Confining the equilibrium size of ²Eu in three electrons on four charges 5/4 (square)

Three electrons move in the continuum around fixed point charges: X(1), X(2), X(3) and X(4) go round a square of side R. In atomic units Ĥ = h₁ + h₂ + h₃ + 1/r₁₂ + 1/r₁₃ + 1/r₂₃ + C/R, with h = −∇²/2 − (5/4)/r_X(1) − (5/4)/r_X(2) − (5/4)/r_X(3) − (5/4)/r_X(4). Here C/R is the centres' exact repulsion, so C is 4·(25/16)/1 + 2·(25/16)/1.414 ≈ 8.460. The point group is D4h, with X(1) at (0.71, 0, 0)R, X(2) at (0, 0.71, 0)R, X(3) at (−0.71, 0, 0)R and X(4) at (0, −0.71, 0)R. E(R) is the lowest level in ²Eu (transforming like x). Where is its minimum, with the shape held fixed?

Bounds are rounded outwards (lower ones down, upper ones up), C is rounded down in the bound for small R, and each chord's constant term comes from its rounded slope. Gaps and the percentage come from the printed numbers, and the gaps are rounded up.

At each size, h is replaced by certified lower bounds on its levels, and 1/r₁₂ by the smaller (Q r₁₂ Q)⁻¹ on a set Q of orbital pairs. That is Bazley's lower bound on E, and it also gives a ρ below the next level. A normalized ψ of K correlated Gaussians gives the upper bound λ, with residual r = (Ĥ − λ)ψ. For a shift c that makes Ĥ + c positive, (Ĥ − E)(Ĥ − ρ)/(Ĥ + c) ≥ 0. This weighted form of Temple's inequality puts E within the gap μ(ρ + c)/(ρ − λ) of λ, for a certified μ ≥ ⟨r|(Ĥ + c)⁻¹|r⟩, rounded up far enough to cover the rounding of λ. An uncertified scan with a small basis locates the well and guides the choice of sizes. At R = 2.38, where ρ = −1.661 and c = 7.946:

K | λ | weighted gap
16 | −2.202 | 0.0293·6.285/0.541 ≤ 0.341
32 | −2.212 | 0.0120·6.285/0.551 ≤ 0.137
64 | −2.2174 | 0.00323·6.285/0.5564 ≤ 0.0365
128 | −2.2185 | 0.000920·6.285/0.5575 ≤ 0.0104

The well's lowest upper bound is U = −2.2185, at R = 2.38. Other sizes, each with its own c, can do with fewer Gaussians where they lie well above that:

R | Bazley | ρ | K | λ | weighted gap | best lower bound L | seconds
0.6 | 1.4723 | 2.306 | 16 | 1.602 | 0.0299·15.607/0.704 ≤ 0.663 | 1.4723 | 20
1.4 | −1.9901 | −1.139 | 64 | −1.9342 | 0.00290·7.619/0.7952 ≤ 0.0278 | −1.9620 | 60
2 | −2.2304 | −1.493 | 128 | −2.19741 | 0.000919·6.378/0.70441 ≤ 0.00833 | −2.20574 | 150
2.38 | −2.2434 | −1.661 | 128 | −2.2185 | 0.000920·6.285/0.5575 ≤ 0.0104 | −2.2289 | 150
3 | −2.2160 | −1.891 | 128 | −2.1998 | 0.000922·6.19/0.3088 ≤ 0.0185 | −2.2160 | 160
3.35 | −2.2022 | −1.966 | 128 | −2.1859 | 0.000933·6.409/0.2199 ≤ 0.0272 | −2.2022 | 160
4 | −2.1904 | −2.064 | 128 | −2.1707 | 0.000789·6.722/0.1067 ≤ 0.0498 | −2.1904 | 130
4.35 | −2.1784 | −2.088 | 128 | −2.1685 | 0.000586·6.868/0.0805 ≤ 0.0500 | −2.1784 | 140
4.65 | −2.1779 | −2.111 | 128 | −2.1691 | 0.000502·6.97/0.0581 ≤ 0.0603 | −2.1779 | 130
4.9 | −2.1810 | −2.129 | 128 | −2.1710 | 0.000433·7.045/0.0420 ≤ 0.0727 | −2.1810 | 130
6 | −2.1956 | −2.180 | 128 | −2.1865 | 0.000248·7.011/0.0065 ≤ 0.2675 | −2.1956 | 110

Scaling lengths by R turns R²Ĥ into a kinetic energy plus R times a fixed potential, so R²E is concave and lies above its chords. Between sizes a and b, R²(E − U) is therefore at least its own chord less |U|(R − a)(b − R). Give each size with L > U the reach w = R√((L − U)/|U|), rounded down. By Cauchy–Schwarz, E stays above U between two sizes whose reaches add up to more than the step between them:

R | L − U | w | w + next w, against the step
0.6 | 3.6908 | 0.773 | 1.249 > 0.8
1.4 | 0.2565 | 0.476 | 0.627 > 0.6
2 | 0.01276 | 0.151 | —
2.38 | −0.0104 | no reach | —
3 | 0.0025 | 0.1 | 0.387 > 0.35
3.35 | 0.0163 | 0.287 | 0.737 > 0.65
4 | 0.0281 | 0.45 | 1.034 > 0.35
4.35 | 0.0401 | 0.584 | 1.213 > 0.3
4.65 | 0.0406 | 0.629 | 1.266 > 0.25
4.9 | 0.0375 | 0.637 | 1.246 > 1.1
6 | 0.0229 | 0.609 | —

For small R, uniting the centres and dropping the electrons' repulsion (1s² 2s, charge 5) gives E ≥ −28.125 + 8.4597/R, which is at least 0.07 up to R = 0.3. Its reach there is 0.304, and 1.077 > 0.3 joins it to R = 0.6. Over R ≤ 6, then, E is lowest between R = 2 and 3 (±20%), which proves a local minimum. The chords there, rounded down to R²E ≥ 11.1898 − 10.0064R and 15.4688 − 11.8043R, keep E above −2.238 and −2.252, so that minimum is in [−2.252, −2.2185]. E is at least −2.1779 at R = 4.65 and down to −2.1865 or less at 6, so a barrier separates the well from the latter size. Scaling a trial function of kinetic energy T from its own size a gives E(R) ≤ T(a/R)² + (λ − T)(a/R). That is weakest between R = 4.9 and 6, where T = 2.2163 and 2.2872, and keeps E below −2.152 all the way. So the barrier is between 0.0406 and 0.100 high. The minimum is at least 0.091 above separated centres with one 1s electron on a charge 5/4, one 1s electron on another charge 5/4 and one 1s electron on another charge 5/4 (−25/32 − 25/32 − 25/32 = −2.34375). Bazley's bounds alone first exceed U at R = 1.4 and 3, going outwards.